Ground-space overlaps and the gap of a 5-state chain with a matrix-product ground state

On an infinite chain with the states |0⟩, |1⟩, |2⟩, |3⟩, |4⟩, Ω has amplitudes ⋯A(s₁)A(s₂)⋯, where
A(0) = [[1,0,0], [0,1,1], [0,1,1]]
A(1) = [[1,0,0], [0,−1,−1], [0,−1,−1]]
A(2) = [[0,1,1], [1,0,0], [1,0,0]]
A(3) = [[1,0,0], [0,1,−1], [0,−1,−1]]
A(4) = [[0,1,−1], [1,0,0], [−1,0,0]]
In H = Σhᵢ, each h projects 2 adjacent sites on the kernel of their density matrix in Ω. Bound the bulk gap Δ.

All bounds are rounded outwards (lower ones down, upper ones up). Percentages come from the printed bounds.

The entries of A(s₁)A(s₂) give the 2-site states that occur in Ω:
(1,1): |00⟩ + |01⟩ + |03⟩ + |10⟩ + |11⟩ + |13⟩ + 2|22⟩ + |30⟩ + |31⟩ + |33⟩ + 2|44⟩
(1,2): |02⟩ + |04⟩ + |12⟩ + |14⟩ + 2|20⟩ − 2|21⟩ + |32⟩ + |34⟩ + 2|43⟩
(1,3): |02⟩ − |04⟩ + |12⟩ − |14⟩ + 2|20⟩ − 2|21⟩ − 2|23⟩ + |32⟩ − |34⟩
(2,1): 2|02⟩ − 2|12⟩ + |20⟩ + |21⟩ + |23⟩ + 2|34⟩ + |40⟩ + |41⟩ + |43⟩
(2,2): 2|00⟩ − 2|01⟩ − 2|10⟩ + 2|11⟩ + |22⟩ + |24⟩ + 2|33⟩ + |42⟩ + |44⟩
(2,3): 2|00⟩ − 2|01⟩ − 2|03⟩ − 2|10⟩ + 2|11⟩ + 2|13⟩ + |22⟩ − |24⟩ + |42⟩ − |44⟩
(3,1): 2|02⟩ − 2|12⟩ + |20⟩ + |21⟩ + |23⟩ − 2|32⟩ − |40⟩ − |41⟩ − |43⟩
(3,2): 2|00⟩ − 2|01⟩ − 2|10⟩ + 2|11⟩ + |22⟩ + |24⟩ − 2|30⟩ + 2|31⟩ − |42⟩ − |44⟩
(3,3): 2|00⟩ − 2|01⟩ − 2|03⟩ − 2|10⟩ + 2|11⟩ + 2|13⟩ + |22⟩ − |24⟩ − 2|30⟩ + 2|31⟩ + 2|33⟩ − |42⟩ + |44⟩
They span 9 of 25 dimensions. Products of length 2 span all 3×3 matrices and 3 sites have exactly 9 zero-energy states. So on any longer stretch those differ only by their end indices, and Ω is the infinite chain's only one.

Lower bounds. Let εₘ be the least nonzero level of m consecutive terms with open ends. Terms more than 1 apart commute, so their products are ≥ 0, and ‖h‖ ≤ 1. Squaring the block and adding its translates, as Knabe did, then gives Δ ≥ (mεₘ − 1)/(m − 1), which no length below makes positive. A semidefinite program also finds a γ for which H² − γH splits into positive m-term pieces and positive distant products, so Δ ≥ γ.
m | largest matrix | εₘ ≥ | unknowns in the program | γ | seconds
2 | 63 | 0.1656 | 72 | fails (≈ −0.28) | 0.08
3 | 313 | 0.1522 | 3422 | 0.0875 | 16

The transfer map E(X) = ΣA(s)XA(s)ᵀ is [[3,2,0,0,2], [2,3,1,1,3], [0,1,1,3,3], [0,1,3,1,3], [2,3,3,3,3]] on X₁₁,X₂₂,X₂₃,X₃₂,X₃₃ and [[1,−1,2,0], [−1,−1,0,2], [2,0,1,−1], [0,2,−1,−1]] on X₁₂,X₁₃,X₂₁,X₃₁. From (x + 2)(x − 10)(x² + 4x + 2)(x² − 4x + 2)(x³ − 3x² − 4x + 4) = 0 its top eigenvalue is λ = 10, with left eigenvector L = [[4,0,0], [0,6,5], [0,5,8]] and right R = [[4,0,0], [0,6,5], [0,5,8]]. The next in modulus is 3.78, so the correlation length is 1.03.

Inner products of n-site ground states are entries of Eⁿ, here block by block:
E²: [[17,18,8,8,18], [18,24,16,16,28], [8,16,20,16,24], [8,16,16,20,24], [18,28,24,24,40]]; [[6,0,4,−4], [0,6,−4,−4], [4,−4,6,0], [−4,−4,0,6]]
E³: [[123,158,104,104,190], [158,224,172,172,288], [104,172,156,164,244], [104,172,164,156,244], [190,288,244,244,384]]; [[14,−14,20,0], [−14,−14,0,20], [20,0,14,−14], [0,20,−14,−14]]
They fix δ = ‖G_XY G_YZ − G_XYZ‖, where G projects on the zero-energy states of adjacent stretches X, Y, Z. Following Fannes, Nachtergaele and Werner, cover the chain by blocks XY of m terms, s = |X| = |Z| sites apart. Each is at least εₘ(1 − G), and those projectors add up to an operator with gap at least 1 − 2δ. Averaging over the s placements gives Δ ≥ (s/m)εₘ(1 − 2δ):
2+1+2 sites: δ ≤ 0.772, no bound
2+2+2 sites: δ ≤ 0.318, Δ ≥ (2/3)·0.1522·0.364 ≥ 0.0369
Nachtergaele's martingale method instead sorts an excitation by the leftmost site Z at which it leaves the ground space. If YZ has n sites and m terms, X is infinite and δ√n < 1, then Δ ≥ εₘ(1 − δ√n)²/m:
∞+2+1 sites: δ ≤ 0.249, δ√3 ≤ 0.432, Δ ≥ 0.1656·0.568²/2 ≥ 0.0267
∞+3+1 sites: δ ≤ 0.125, δ√4 ≤ 0.25, Δ ≥ 0.1522·0.75²/3 ≥ 0.0285

One site has density matrix [[296,−280,0,−159,0], [−280,296,0,175,0], [0,0,96,0,−8], [−159,175,0,126,0], [0,0,−8,0,16]]/830. A single mode Σₓe^(ikx)(Oₓ − ⟨O⟩)Ω is orthogonal to Ω, so Δ is at most its energy f/S, where f and S are the Fourier sums over all x of ⟨O₀†HOₓ⟩ and of the connected Cₓ = ⟨O₀†Oₓ⟩. Cₓ and S come from unrounded values. The 9 best distinct bounds from the |s⟩⟨t|, with k the best multiple of π/2 or π/3 for each O:
O | ⟨O⟩ | C₀, C₁, C₂ | f | k | S | Δ ≤
|1⟩⟨2| | 0 | 48/415, −48/2075, 0.0166 | 0.1397 − 0.01947 cos k | π | 0.2087 | 0.763
|2⟩⟨0| | 0 | 148/415, 48/2075, 0.0120 | 0.2118 + 0.03531 cos k | π | 0.3401 | 0.519
|2⟩⟨1| | 0 | 148/415, −48/2075, 0.0166 | 0.212 − 0.0250 cos k | π | 0.450 | 0.527
|2⟩⟨2| | 48/415 | 0.102, 0.0252, 0.00513 | 0.1115 + 0.005520 cos k | 0 | 0.1690 | 0.693
|2⟩⟨3| | 0 | 63/415, −26/2075, 0.00969 | 0.10274 + 0.0016573 cos k | π | 0.20417 | 0.496
|3⟩⟨0| | −159/830 | 0.320, 0.00499, 0.00754 | 0.261 + 0.0336 cos k | π | 0.323 | 0.705
|3⟩⟨1| | 35/166 | 0.312, −0.00277, 0.00480 | 0.2613 + 0.01775 cos k | π | 0.3274 | 0.744
|3⟩⟨2| | 0 | 48/415, −26/2075, 0.00969 | 0.12484 + 0.00081751 cos k | π | 0.16803 | 0.739
|4⟩⟨4| | 8/415 | 0.0189, 0.00445, 37/34445 | 0.0219 + 0.00329 cos k | 0 | 0.0315 | 0.800
Optimizing a plane wave of one tensor that replaces the A's on 1, 2, 3 sites (36, 180, 900 parameters, 6 s) gives Δ ≤ 0.153, 0.146, 0.145 at k = π.

So 0.0875 ≤ Δ ≤ 0.145, a width of 40% of the upper bound. Overlapping blocks reach 25% of the upper bound, and the martingale method 20%.